Cutting a C₂₄H₁₈ hydrocarbon with four hexagons into fragments: lower bounds in the Hubbard model

The molecule is C₂₄H₁₈, with the SMILES C(=Cc1ccc(-c2cccc3ccccc23)cc1)c1ccccc1. Its 24 carbons, numbered in that order, have one π orbital each, and the 27 bonds are 1–2–…–16, 17–18, 19–20–21–22–23–24, 1–19, 3–18, 6–17, 7–16, 11–16 and 19–24. The Hamiltonian is H = −t Σ hᵢⱼ + U Σ nᵢ↑nᵢ↓, where hᵢⱼ = Σσ (c†ᵢσ cⱼσ + h.c.) hops along a bond. Here t = 1 and U = 4, so energies are in units of t.

We bound E₀, the lowest energy of this finite lattice model with 24 π electrons, using interacting pieces of at most six atoms.

Bounds are rounded outwards (lower ones down, upper ones up), unless marked “about”. Gaps and percentages come from the printed numbers.

From above, the best determinant found, which breaks spin symmetry with |n↑ − n↓| up to 0.78, gives −12.505 and a matrix-product state of bond dimension 300 gives E₀ ≤ −15.424, with a hopping energy of −26.5. For a lower bound, put xᵢ = nᵢ − 1 and qᵢ = xᵢ²/2. Since Σxᵢ = 0, the on-site terms equal 4Σqᵢ. If H is cut into pieces, E₀ is at least the sum of their lowest eigenvalues, each taken over all electron numbers N and spins S (Anderson's bound).

Start with the bonds. Each term is shared equally among those of the 27 pieces that contain it. Like pieces share a row.

piece | how many | N, S | energy ≥
−h₁₂ + 2(q₁ + q₂) | 12 | 2, 0 | −1.2361
−h₁,₁₉ + 2q₁ + (4/3)q₁₉ | 12 | 2, 0 | −1.3334
−h₆₇ + (4/3)(q₆ + q₇) | 3 | 2, 0 | −1.4416

So E₀ ≥ −12×1.2361 − 12×1.3334 − 3×1.4416 = −35.1588. The pieces' ground states disagree: ⟨q₆⟩ is 0.154 in {5, 6} but 0.171 in {6, 7} (the symmetry-averaged trial state has 0.129). Moving a little of a term to the piece where it contributes the higher energy raises the sum.

The next table tunes the shares, then adds a free-electron piece that spans the whole graph (its minimum is −Σ|one-electron levels|), and then lets overlapping pieces trade terms Sᵢ·Sⱼ, xᵢxⱼ and longer hops that cancel in the sum. A linking piece is a bond that those rings miss, with its neighbours if that makes at most six.

pieces | how many | atoms in each | equal | tuned | free piece | trades | gap/hopping energy | seconds
bonds | 27 | 2 | −35.16 | −35.10 | −27.15 | −27.15 | 44% | 1.2
stars (an atom and its neighbours) | 24 | 3–4 | −21.35 | −18.75 | −18.75 | −18.57 | 12% | 2.2
connected triples | 36 | 3 | −23.11 | −20.94 | −20.64 | −20.62 | 20% | 3.9
hexagons with linking pieces | 8 | 4–6 | −18.98 | −17.50 | −17.49 | −17.23 | 6.8% | 12
connected sets of four | 54 | 4 | −22.79 | −18.14 | −18.14 | −17.42 | 7.5% | 28
bonds with all their neighbours | 27 | 4–6 | −20.89 | −17.78 | −17.78 | −17.08 | 6.2% | 30

For the bonds with all their neighbours, the three steps remove 57%, 0% and 13% of the equal shares' gap. Without the free piece, the tuned bonds do worse than simply dropping U, which gives about −32.97.

Here is a whole certificate on the hexagons with linking pieces, with the shares from the column “tuned” rounded. One piece is left with no terms. A piece's slack is its mean in the trial state less its bound.

piece | copies | N, S | energy ≥ | slack
−0.6h₁₂ − h₂₃ − 0.5(h₃₄ + h₃,₁₈) + 0.7q₁ + 3.8q₂ + 3.6q₃ + 0.3(q₄ + q₁₈) | 1 | 5, 1/2 | −1.675 | 0.247
−0.4h₁₂ − h₁,₁₉ − 0.7(h₁₉,₂₀ + h₁₉,₂₄) + 3.3q₁ + 0.2q₂ + 4.5q₁₉ + 0.5(q₂₀ + q₂₄) | 1 | 5, 1/2 | −1.770 | 0.252
−0.5(h₃₄ + h₃,₁₈) − (h₄₅ + h₁₇,₁₈) − 0.7(h₅₆ + h₆,₁₇) + 0.4q₃ + 3.7(q₄ + q₁₈) + 4(q₅ + q₁₇) + 1.5q₆ | 1 | 6, 0 | −2.805 | 0.226
−0.3(h₅₆ + h₆,₁₇) − (h₆₇ + h₇,₁₆) − 0.6h₇₈ + 2.5q₆ + 4.2q₇ + 0.2q₈ + 1.2q₁₆ | 1 | tie, 5 to 7 electrons | −2.182 | 0.494
−0.4h₇₈ − (h₈₉ + h₉,₁₀ + h₁₀,₁₁) − 0.3h₁₁,₁₆ − 0.2q₇ + 3.8q₈ + 4(q₉ + q₁₀) + 1.9q₁₁ + 0.3q₁₆ | 1 | 6, 0 | −2.430 | 0.302
−(h₁₁,₁₂ + h₁₂,₁₃ + h₁₃,₁₄ + h₁₄,₁₅ + h₁₅,₁₆) − 0.7h₁₁,₁₆ + 2.1q₁₁ + 4(q₁₂ + q₁₃ + q₁₄ + q₁₅) + 2.5q₁₆ | 1 | 6, 0 | −3.783 | 0.478
−0.3(h₁₉,₂₀ + h₁₉,₂₄) − (h₂₀,₂₁ + h₂₁,₂₂ + h₂₂,₂₃ + h₂₃,₂₄) − 0.5q₁₉ + 3.5(q₂₀ + q₂₄) + 4(q₂₁ + q₂₂ + q₂₃) | 1 | 6, 0 | −2.864 | 0.084

So E₀ ≥ −1.675 − 1.770 − 2.805 − 2.182 − 2.430 − 3.783 − 2.864 = −17.509. The slacks add up to 2.083, which is this certificate's gap up to rounding, and 24% of that lies in the piece on {5, 6, 7, 8, 16, 17}. The best entry in the table of all the cuts gives −17.08 ≤ E₀ ≤ −15.424.